Temple's bound for LiH₄⁶⁺ as a piece of the triangular lattice

Nuclei 1–5, of charges 1, 3, 1, 1, 1, are fixed in the xy plane at (0,2), (1,1), (1,3), (2,0) and (2,4), with x in units of 0.5 and y in units of 0.5√3. An electron in ℝ³, at distances r₁, …, r₅ from them, has H = −½Δ − 1/r₁ − 3/r₂ − 1/r₃ − 1/r₄ − 1/r₅ in atomic units. We enclose its ground energy E from a trial function's mean ⟨H⟩ and variance σ².

Bounds are rounded outwards (lower ones down, upper ones up), and gaps come from the printed numbers. Each basis's ⟨H⟩ and Eckart's numerator are rounded up, and ρ and Eckart's denominator down.

The point group is Cs, and no two sites are equivalent. The distances, which the sums use unrounded, are
site | to 1 | to 2 | to 3 | to 4 | to 5 | others' charge/distance, summed | ⟨H⟩ in its 1s orbital
1 | 0 | 1 | 1 | 2 | 2 | 5.00 | −4.36
2 | 1 | 0 | 1.73 | 1 | 2.65 | 2.96 | −7.44
3 | 1 | 1.73 | 0 | 2.65 | 1 | 4.11 | −3.91
4 | 2 | 1 | 2.65 | 0 | 3.46 | 4.17 | −3.82
5 | 2 | 2.65 | 1 | 3.46 | 0 | 2.92 | −3.10

The ground state has no node, so the group leaves it unchanged, and all trial functions below are invariant too. If ρ is at most the next level of that symmetry, then ⟨(H−E)(H−ρ)⟩ ≥ 0, so E ≥ ⟨H⟩ − σ²/(ρ − ⟨H⟩) once ⟨H⟩ < ρ. Birman–Schwinger with N Sturmian shells on each of the 5 sites and a bounded tail certifies these floors under the first three such levels:
N | lowest | second | third | time
2 | −9.54 | −5.46 | −5.06 | 30 ms
4 | −8.01 | −4.66 | −3.90 | 40 ms
6 | −7.67 | −4.56 | −3.72 | 0.1 s
8 | −7.57 | −4.54 | −3.69 | 0.6 s
11 | −7.511 | −4.523 | −3.670 | 5.9 s
So take ρ = −4.53.

As a first trial function u, add up
e^(−8r₁²);
4e^(−r₂²) + 10e^(−8r₂²).
With T = −½Δ and V = T − H, normalized u has ⟨T⟩ = 3.42, ⟨V⟩ = 10.57, ‖Tu‖² = 42.1, 2⟨Tu,Vu⟩ = 133.5 and ⟨V²⟩ = 164.3. So ⟨H⟩ is in [−7.15, −7.14] and σ² = ‖Hu‖² − ⟨H⟩² ≈ 42.1 − 133.5 + 164.3 − 51.1, from unrounded integrals, is at most 21.8, which gives E ≥ −7.15 − 21.8/2.61 ≥ −15.6.

Now give each site Gaussians with exponents 0.2×2.5ʲ, j = 0–31 for s, 1–10 for p, 1–6 for d and 2–4 for f, and keep their combinations of that symmetry; the interval integrals take 16 s. Temple uses the Ritz vector, and Lehmann's bound is Temple's maximized over the basis, which grows in j or in angular momentum, whichever gives the smaller σ². The split is the percentage of σ² within 0.04 of a site, from 0.04 to 0.4, and beyond 0.4 (uncertified).
basis | size | ⟨H⟩ | σ² ≤ | split | Temple | Lehmann | its gap/(−E)
s, j≤3 | 20 | −7.031 | 20.3 | 38/54/8 | −15.15 | −10.68 | 49%
s, j≤6 | 35 | −7.447 | 15.3 | 86/13/1 | −12.70 | −9.58 | 29%
s, j≤10 | 55 | −7.460 | 3.15 | 97/1/2 | −8.54 | −8.24 | 10%
s, j≤15 | 80 | −7.460 | 0.401 | 80/7/13 | −7.60 | −7.60 | 1.9%
s, j≤20 | 105 | −7.4607 | 0.116 | 31/25/44 | −7.501 | −7.495 | 0.46%
sp, j≤20 | 205 | −7.4670 | 0.0487 | 69/10/21 | −7.484 | −7.483 | 0.21%
sp, j≤25 | 230 | −7.46703 | 0.0193 | 21/25/54 | −7.4737 | −7.4728 | 0.077%
spd, j≤25 | 320 | −7.46764 | 0.00384 | 86/5/9 | −7.4690 | −7.4689 | 0.017%
spd, j≤31 | 350 | −7.467641 | 0.000763 | 30/26/44 | −7.46791 | −7.46787 | 0.0031%
spdf, j≤31 | 410 | −7.467647 | 0.000538 | 44/21/35 | −7.46784 | −7.46781 | 0.0022%
In the last row Temple's bound is 0.000538/2.94 ≈ 0.00018 under ⟨H⟩, and beats the Sturmian floor −7.511.

Raising the top exponent from 1907 to 186265 divides σ² by 7.9 and lifts Temple's bound by 0.94, while the unrounded ⟨H⟩ moves by 6×10⁻⁵. A missing cusp costs variance in proportion to (charge × ψ)² at the site. The best ψ has |ψ| = 0.28 at {1}, |ψ| = 2.9 at {2}, |ψ| = 0.045 at {3}, |ψ| = 0.22 at {4} and |ψ| = 0.0035 at {5}, which, counting every site, predicts shares of <1%, 100%, <1%, <1% and <1%; within 0.04 of the sites, the row s, j≤10 has <1%, 100%, <1%, <1% and <1%. In the row s, j≤6, Lehmann's vector cuts Temple's error, measured from −7.467647, 2.5-fold although only 40% of it is the wanted state; 50% is the last row's second Ritz state, at −4.52.

Leaving out some of the 410 functions moves the two unrounded bounds as follows:
left out | ⟨H⟩ rises by | Lehmann falls by
j>10 | 6.0×10⁻⁵ | 0.37
exponents up to 0.5 | 0.00020 | 0.00034
p | 0.00056 | 0.0031
d | 0.00051 | 0.0035
f | 5.5×10⁻⁶ | 6.7×10⁻⁵
those on {1} | 0.0016 | 0.0026
those on {2} | 0.75 | 0.78
those on {3} | 5.1×10⁻⁵ | 8.4×10⁻⁵
those on {4} | 0.0011 | 0.0041
those on {5} | 5.2×10⁻⁷ | 3.7×10⁻⁶

With ρ = −5.46 from N = 2, Temple's last gap would be 0.00027 in place of 0.00018. Lehmann's method with two levels under ρ = −3.67 gives E ≥ −7.46777. Its floor for the second level of this symmetry, with the second Ritz value, puts that level in [−4.51520, −4.51503], which is [2.95244, 2.95274] above E. By Eckart's inequality, at most (⟨H⟩ − E)/(ρ − E) ≤ 0.00013/2.93 ≤ 4.5×10⁻⁵ of the last Ritz vector's squared norm lies outside the true state. Altogether −7.46777 ≤ E ≤ −7.467647.